Stretching zero-point energy of 2-methoxyethanol

Consider the 8 bonds to hydrogen of 2-methoxyethanol (SMILES COCCO), with the dihedrals C–C–O–C near 175°, O–C–C–O near 60° and C–C–O–H near 50°, leaving out all other motion: 1 is C–H (1.109 Å, a = 1.98 Å⁻¹); 2 is C–H (1.109 Å, a = 1.98 Å⁻¹); 3 is C–H (1.100 Å, a = 1.93 Å⁻¹); 4 is C–H (1.111 Å, a = 1.98 Å⁻¹); 5 is C–H (1.110 Å, a = 1.98 Å⁻¹); 6 is C–H (1.102 Å, a = 1.94 Å⁻¹); 7 is C–H (1.110 Å, a = 1.99 Å⁻¹); 8 is O–H (0.969 Å, a = 2.35 Å⁻¹). With Δrᵢ a bond's extension and aᵢ its Morse parameter, let xᵢ = aᵢΔrᵢ ∈ ℝ, pᵢ = −i∂/∂xᵢ and yᵢ = 1 − exp(−xᵢ). Wilson's kinetic matrix and B3LYP/def2-SVP force constants, rounded and without couplings under 0.4%, give symmetric matrices g and f. In cm⁻¹, H = p·gp + y·fy, with

p·gp = 71.1(p₁² + p₂² + p₄² + p₅²) + 67.5p₃² + 68.2p₆² + 71.8p₇² + 98.2p₈² − 3.4(p₁p₂ + p₁p₃ + p₂p₃ + p₄p₅) − 3.2p₆p₇,
y·fy = 32000(y₁² + y₂²) + 36200y₃² + 31600y₄² + 31700y₅² + 35000y₆² + 31300y₇² + 36700y₈² + 660y₁y₂ + 430y₁y₃ + 450y₂y₃ + 680y₄y₅ + 650y₆y₇.

Bound its lowest eigenvalue E. All claims are about this model, not about experiment.

Bounds, including any figure marked "at least", are rounded outwards (lower ones down, upper ones up); within lower bounds, ε and d·η/2 are rounded up, and the bonds' energies down. The percentages below come from the printed numbers.

Uncoupled, each bond would be a Morse oscillator with energy √(gᵢᵢfᵢᵢ) − gᵢᵢ/4, in all 1490.6016 + 1490.6016 + 1546.2949 + 1481.1446 + 1483.5144 + 1527.9419 + 1481.1631 + 1873.8546 = 12375.1167. Since |2gᵢⱼpᵢpⱼ| ≤ ε(gᵢᵢpᵢ² + gⱼⱼpⱼ²) for ε = |gᵢⱼ|/√(gᵢᵢgⱼⱼ), and likewise for f, paying for the cross terms leaves the shares (0.951, 0.951, 0.95, 0.976, 0.976, 0.977, 0.977, 1) of the gᵢᵢ and (0.982, 0.982, 0.986, 0.989, 0.989, 0.99, 0.99, 1) of the fᵢᵢ. So E ≥ 1440.75 + 1440.75 + 1496.85 + 1455.3 + 1457.63 + 1502.8 + 1456.8 + 1873.85 = 12124.73, and with one quantum in bond 1 the next level is at least 14904.81.

Completing a square with any vector field F(x) gives p·gp ≥ div F − F·g⁻¹F. Take F = N(y − η) for a matrix N with diagonal d, so that div F = Σdᵢ(1 − yᵢ), and put η = f⁻¹d/2. What remains is a quadratic form, and

E ≥ tr N − d·η/2 whenever f − Nᵀg⁻¹N ⪰ 0.

For N = diag(1483.3, 1483.5, 1534.6, 1488.8, 1491.2, 1534.8, 1489, 1898.4) that matrix has the pivots 1020, 828, 5.01, 407, 0.133, 442, 1.78, 0.178, and E ≥ 12403.6 − 143.33. The choice N = √(gf) makes the matrix vanish. Its trace is half the sum of the harmonic frequencies 2979.9, 2983.9, 2993.7, 3019.7, 3036.8, 3093.7, 3136.8, 3796.8, which before their rounding is at least 12520.595. It has d = (1507.97, 1507.96, 1562.80, 1498.69, 1501.06, 1544.79, 1498.91, 1898.40) and η = (0.0232, 0.0232, 0.0213, 0.0235, 0.0234, 0.0218, 0.0237, 0.0259), whose unrounded values give d·η/2 ≤ 145.959.

From above, take the product of exp(−bᵢ(1 − mᵢ)xᵢ + bᵢyᵢ), with b = (21.21, 21.21, 23.16, 21.08, 21.12, 22.65, 20.88, 19.33) and means ⟨y⟩ = m = (0.0232, 0.0232, 0.0213, 0.0235, 0.0234, 0.0219, 0.0237, 0.0259). Its energy is 6114.87 (kinetic) + 6115.60 (variances) + 146.17 (m·fm). Ritz's method multiplies it by polynomials in y. Each distance below is to the best opposite bound, 12374.652560 or 12374.652563, relative to the anharmonic correction 145.959.

method | bound | distance | time
N diagonal | ≥ 12260.27 | 78% | 30 ms
N on bonds that meet (18 entries) | ≥ 12374.636 | 0.011% | 30 ms
N full (64 entries) | ≥ 12374.636 | 0.011% | 10 ms
degree 0 (1 function) | ≤ 12376.7 | 1.4% | 40 ms
degree 2 (45 functions) | ≤ 12374.685 | 0.022% | 60 ms
degree 4 (495 functions) | ≤ 12374.652620 | 4.1×10⁻⁵% | 80 ms
degree 6 (3003 functions) | ≤ 12374.652563 | 2.1×10⁻⁶% | 200 ms

Temple's inequality, with the variance 0.003772 at degree 6 and the next level's bound 14904.81, gives E ≥ 12374.652560. That beats the full N. So 12374.652560 ≤ E ≤ 12374.652563 for 2-methoxyethanol, and the uncoupled value is too high by at least 0.46.

Forcing some entries of N to zero, and maximizing its trace again, shows what the 5 kinds of pair with the largest |NᵢⱼNⱼᵢ| are worth; the loss is the fall in the lower bound. Couplings are relative to the geometric mean of the diagonal, and the correlation of the y's is the Ritz state's.

pairs | bonds | in g | in f | correlation | loss
(1,3) | C–H, C–H | −0.025 | 0.006 | −0.015 | 28
(2,3) | C–H, C–H | −0.025 | 0.007 | −0.015 | 27
(1,2) | C–H, C–H | −0.024 | 0.010 | −0.017 | 20
(6,7) | C–H, C–H | −0.023 | 0.010 | −0.016 | 19
(4,5) | C–H, C–H | −0.024 | 0.011 | −0.017 | 19

For other masses, recalculate the full N, and the Ritz value at degree 6 with b and m adapted to the new g. A deuteron on bond 1 makes g₁₁ = 38.34 and 11981.647 ≤ E ≤ 11981.665. A deuteron on bond 2 makes g₂₂ = 38.34 and 11981.644 ≤ E ≤ 11981.661. A deuteron on bond 3 makes g₃₃ = 36.37 and 11966.258 ≤ E ≤ 11966.276. A deuteron on bond 4 makes g₄₄ = 38.34 and 11984.364 ≤ E ≤ 11984.381. A deuteron on bond 5 makes g₅₅ = 38.34 and 11983.734 ≤ E ≤ 11983.751. A deuteron on bond 6 makes g₆₆ = 36.75 and 11971.411 ≤ E ≤ 11971.429. A deuteron on bond 7 makes g₇₇ = 38.71 and 11984.311 ≤ E ≤ 11984.328. A deuteron on bond 8 makes g₈₈ = 52.05 and 11869.882 ≤ E ≤ 11869.898. In this model deuterium therefore prefers bond 8 (O–H), by at least 96 cm⁻¹.

Gaps and ratios use the printed bounds unless stated. Intermediate decimals and uncertified values are each rounded from full precision. The final lower bound is from Temple's inequality.